A moment bootstrap for the Hubbard model on the Lieb lattice at n = 1

Spin-½ electrons move on an infinite two-dimensional lattice with sites A, B and C in each cell. Each cell's bonds, with the far end's cell offset in brackets, are A–B, A–C, B–A(1,0), C–A(0,1). Coordination numbers are 4 for A, and 2 for B and C.

  H = −Σ_bonds t T_ij + Σ_sites (U/2) q_i²,

with T_ij = Σ_σ (c†_iσ c_jσ + h.c.) and q_i = n_i − 1. Here t = 1 and U = 6. There is n = 1 electron per site, and e is the ground-state energy per site. Which families of operators raise the lower bound on e most?

Bounds on e are rounded outwards (lower ones down, upper ones up). Gaps and percentages come from the rounded bounds.

For any operators O_a, the matrix ⟨O_a† O_b⟩ is positive semidefinite. The expectation values (moments) of a ground state averaged over the symmetries of H, particle–hole included, obey this. So the least energy of all symmetric moments that do, and that have the given density, is a lower bound, which a sum of squares certifies. Sites are named by position, so B10 is site B of cell (1,0). The equations of motion
  [c↑(A11), H] = −[c↑(B01) + c↑(C10) + c↑(B11) + c↑(C11)] + 6(n↓(A11) − ½) c↑(A11),
  [c↑(B00), H] = −[c↑(A00) + c↑(A10)] + 6(n↓(B00) − ½) c↑(B00)
suggest which O to try.

Positive density matrices on single bonds, kept throughout, give e ≥ −1.5596. At that optimum the amplitudes g = ⟨c†_i↑ c_j↑⟩ around site A have Σg² = 4 × 0.436² ≈ 0.760, above Pauli's limit ⟨n↑⟩(1 − ⟨n↑⟩) = 0.500 × 0.500 ≈ 0.250. Operators are taken from windows: those of radius 0 to 4, counted in bonds, around the site B00 hold 1, 3, 9, 15 and 31 sites. Taking as O every c_i and c†_i in the largest window gives −1.0981. That optimum has Σg² = 4 × 0.241² ≈ 0.232. The site is empty, spin up, spin down or doubly occupied with probabilities 0.031, 0.469, 0.469 and 0.031, for which Cauchy–Schwarz allows 0.469(√0.031 + √0.031)² ≈ 0.058, so no state has these moments. Adding b_iσ = (2n_i,−σ − 1)c_iσ gives −0.6439. With windows of radius 0, 1, 2, 3 and 4 this bound is −1.5596, −1.0124, −0.6568, −0.6457 and −0.6439.

Upper bounds come from trial states. Uncorrelated sites, filled at random so as to minimize just the on-site terms, have energy 0. A Hartree–Fock state (local spins up to 0.45, a net spin of 0.17 per site) gives e ≤ −0.4204. Separate strips holding 15/16 of the bonds, in matrix-product states of bond dimension 120, give e ≤ −0.4518. A gap is the distance from a lower bound to −0.4518, relative to the energy 0.4518 gained over the uncorrelated sites.

Each round now tries every remaining family and keeps the best. One-site operators fill the window of radius 4, and the others that of radius 3, which has 14 bonds. Here a pair i, j is a bond; a triple i, j, k is any three connected sites; l is two bonds from i; S is the spin. Adjoints and all spin components are included. The 4-site ρ is the density matrix of the sites B01 C10 A11 B11. A ground state also has ⟨[H, O]⟩ = 0, which is tried for number-conserving O of low degree whose equation needs no new moments. Trials above a size limit were skipped. Each entry is the rise of the rounded lower bound, in percent of the distance 0.1921 from −0.6439 to the upper bound, and 0 stands for anything under 0.05.
family | new moments at first | round 1 | round 2 | round 3 | round 4 | round 5 | round 6
{n_i, n_i², S_i, c†_i c_j} | 209 | 0 | 0 | 0 | 0 | 0 | 0.1
{c_i c_i, c_i c_j} | 71 | 0 | 0 | 0 | 0 | 0 | 0
q_i c_j | 104 | 15.9 | 0.8 | 0.6 | 0.5 | kept | kept
S_i c_j | 128 | 54.9 | kept | kept | kept | kept | kept
c†_i c_j c_j | 104 | 3.0 | 0.5 | 0.4 | 0.3 | 0.2 | 0.5
S_i S_j | 54 | 0 | 0 | 0 | 0 | 0 | 0
S_i b_j | 128 | 25.4 | 6.9 | 6.8 | kept | kept | kept
q_i q_j c_k | 375 | 0 | 0 | 0 | not tried | not tried | not tried
c_i c_l | 78 | 0 | 0 | 0 | 0 | 0 | 0
S_i c_l | 223 | 21.0 | 8.1 | kept | kept | kept | kept
4-site ρ | 244 | 3.9 | 5.5 | 0.1 | 0.2 | 0.2 | 0.4
⟨[H, O]⟩ = 0 | 0 | 0 | 0 | 0.2 | 0.4 | 0.3 | kept
Most of what S_i b_j offered in round 1 is also supplied by S_i c_j. Most of what q_i c_j offered in round 1 is also supplied by S_i c_j.

In the ladder each row adds to those above it. The last columns are some uncertified means at one optimum. Sums and limits use their unrounded values.
added | moments | largest matrix | seconds for this solve alone | lower bound | gap | q_i² on A | q_i² on B and C | T_ij | S_i·S_j | Σg² | its Cauchy–Schwarz limit
bonds only | 8 | 4 | <0.1 | −1.5596 | 245% | 0.255 | 0.255 | 1.743 | −0.559 | 0.760 | 0.190
c_i | 17 | 31 | <0.1 | −1.0981 | 143% | 0.062 | 0.062 | 0.962 | −0.704 | 0.232 | 0.058
b_i | 54 | 62 | <0.1 | −0.6439 | 43% | 0.187 | 0.093 | 0.763 | −0.491 | 0.145 | 0.152
S_i c_j | 182 | 90 | 0.1 | −0.5385 | 19% | 0.184 | 0.109 | 0.705 | −0.282 | 0.124 | 0.150
S_i c_l | 533 | 132 | 0.6 | −0.5230 | 16% | 0.187 | 0.107 | 0.693 | −0.258 | 0.120 | 0.152
S_i b_j | 889 | 160 | 1 | −0.5100 | 13% | 0.189 | 0.110 | 0.688 | −0.268 | 0.118 | 0.153
q_i c_j | 1155 | 188 | 2 | −0.5091 | 13% | 0.189 | 0.110 | 0.688 | −0.268 | 0.118 | 0.153
⟨[H, O]⟩ = 0 | 1155 | 188 | 2 | −0.5085 | 13% | 0.185 | 0.107 | 0.680 | −0.271 | 0.116 | 0.151
c†_i c_j c_j | 1469 | 216 | 4 | −0.5075 | 12% | 0.193 | 0.107 | 0.685 | −0.270 | 0.117 | 0.155
A spin with four neighbours has Σ_j S_i·S_j ≥ −1.5. In the row 'b_i', site A holds a spin with probability 0.813, which allows −1.220, yet the sum is −1.963. The later rows respect this to 0.01 at that site.

From the bound −0.5075 after round 6, leaving out b_i costs 0.1038; c_i costs 0.1032; S_i c_j costs 0.0199; S_i c_l costs 0.0153; S_i b_j costs 0.0100; q_i c_j costs 0.0012; ⟨[H, O]⟩ = 0 costs 0.0012; c†_i c_j c_j costs 0.0010.

The gap 0.0557 of the best bound splits among the terms of H by the difference of their uncertified means:
term | coefficient per site | mean in the bound | in the best trial state | part of the gap
q_i² on A | 1 | 0.1925 | 0.1685 | −0.024
q_i² on B and C | 2 | 0.1068 | 0.0944 | −0.025
T_ij | −4/3 | 0.6852 | 0.6068 | 0.105

Result: −0.5075 ≤ e ≤ −0.4518, a gap of 12%. The best mean-field energy found, −0.4204, is too high by 0.0314 to 0.0871.